Quantum Max Cut on a graph with 13 vertices and 24 edges

On 13 qubits, hᵢⱼ = (1 − SWAPᵢⱼ)/2 projects on a singlet. Bound the top eigenvalue λ of Σ hᵢⱼ over the 24 edges 1–2, 1–4, 1–6, 2–3, 2–7, 3–4, 3–5, 3–7, 3–10, 4–5, 5–6, 5–7, 5–9, 6–7, 7–8, 8–9, 8–10, 8–12, 9–10, 9–13, 10–11, 11–12, 11–13, 12–13.

Bounds are rounded outwards (lower ones down, upper ones up). Percentages come from the printed bounds, and the share of λ that the matching achieves is rounded down.

Any state's score bounds λ from below. A maximum cut, {1,5,7,10,12,13} | {2,3,4,6,8,9,11}, misses 2–3, 3–4, 5–7, 8–9, 12–13, and scores 19/2 as a product state. Singlets on the matching 1–6, 2–7, 3–5, 8–12, 9–13, 10–11 leave 1/4 on the other edges, and score 6 + 18/4 = 10.5.

From above, a star of d edges has Σh ≤ (d+1)/2, so the positive parts of 2⟨h⟩ − 1 form a fractional matching. Its dual, yᵢ + yⱼ ≥ 1 with y = 1/2 on every vertex, gives λ ≤ (24 + 6.5)/2 = 15.25.

Squares of Hermitian operators are nonnegative, and expand by h² = h and {hᵢⱼ, hᵢₖ} = (hᵢⱼ + hᵢₖ − hⱼₖ)/2. Images are under the 6 symmetries generated by (3 7)(4 6)(8 10)(11 12) and (2 4)(5 7)(8 9)(12 13).
  (2 − (h₁,₂ + h₁,₄ + h₁,₆))² = 4 − 2(h₁,₂ + h₁,₄ + h₁,₆) − 0.5(h₂,₄ + h₂,₆ + h₄,₆), weight 21
  (9 − 5(h₃,₁₀ + h₁₀,₁₁) − 2(h₈,₁₀ + h₉,₁₀))² = 81 − 42.5(h₃,₁₀ + h₁₀,₁₁) − 20(h₈,₁₀ + h₉,₁₀) − 5(h₃,₈ + h₃,₉ + h₈,₁₁ + h₉,₁₁) − 12.5h₃,₁₁ − 2h₈,₉, weight 1, 3 images
  (3 − 2(h₂,₃ + h₂,₇ + h₃,₇))² = 9 − 6(h₂,₃ + h₂,₇ + h₃,₇), weight 7, 3 images
  (3 − 2(h₁₁,₁₂ + h₁₁,₁₃ + h₁₂,₁₃))² = 9 − 6(h₁₁,₁₂ + h₁₁,₁₃ + h₁₂,₁₃), weight 7
The weighted sum is ≥ 0, with constant 21×4 + 3×81 + 3×7×9 + 7×9 = 579. Dropping non-edges, each coefficient of −h should reach 42:
  1–2, 1–4, 1–6: 21×2 = 42
  2–3, 2–7, 3–4, 4–5, 5–6, 6–7: 7×6 = 42
  3–5, 3–7, 5–7: 7×6 = 42
  3–10, 5–9, 7–8: 42.5
  8–9, 8–10, 9–10: 2 + 2×20 = 42
  8–12, 9–13, 10–11: 42.5
  11–12, 11–13, 12–13: 7×6 = 42
So λ ≤ 579/42 < 13.7858.

Diagonalization certifies 12.5706 ≤ λ ≤ 12.5707. Measured from the lower end, the stars are 21% off and these squares 9.7%. At level k of a hierarchy, a semidefinite program finds the best sum of squares of degree-k polynomials in Paulis or swaps:
  Pauli level 1 (20 moments): λ ≤ 17.7309, 41% off
  swap level 1 (414 moments, 0.1 s): λ ≤ 13.1475, 4.6% off
  Pauli level 2 (414 moments, 0.3 s): λ ≤ 12.9685, 3.2% off

Uncertified ⟨h⟩ at swap level 1 (in brackets, one of several top eigenstates, symmetrized), for one edge of each symmetry class: 0.64 (0.64) on 1–2, 0.58 (0.46) on 2–3, 0.30 (0.42) on 3–5, 0.62 (0.57) on 3–10, 0.42 (0.42) on 8–9, 0.76 (0.76) on 8–12, 0.48 (0.46) on 11–12. The relaxation puts 24.334 on the 78 pairs within {1…13}, where a total spin ≥ 1/2 allows (13 − 1)(13 + 3)/8 = 24. That constraint alone gives 13.0841, closing 11% of the gap.

Total spin 13/2 scores 0. For each lower total spin S, the top eigenvalue, and its bound from swap level 1 with ⟨hS²⟩ = S(S+1)⟨h⟩ imposed:
  S = 11/2, irrep [12,1], dimension 13 − 1 = 12: x/2 ≈ 3.450, where x⁴ − 18x³ + 116x² − 317x + 311 = 0; bound 3.555
  S = 9/2, irrep [11,2], dimension 78 − 13 = 65: 6.292; bound 6.694
  S = 7/2, irrep [10,3], dimension 286 − 78 = 208: 8.605; bound 9.208
  S = 5/2, irrep [9,4], dimension 715 − 286 = 429: 10.583; bound 11.100
  S = 3/2, irrep [8,5], dimension 1287 − 715 = 572: 11.921; bound 12.423
  S = 1/2, irrep [7,6], dimension 1716 − 1287 = 429: 12.571; bound 13.082
Only S = 1/2 has a bound reaching λ.

By the printed squares alone, the matching achieves 10.5/13.7858 ≥ 76.1% of λ.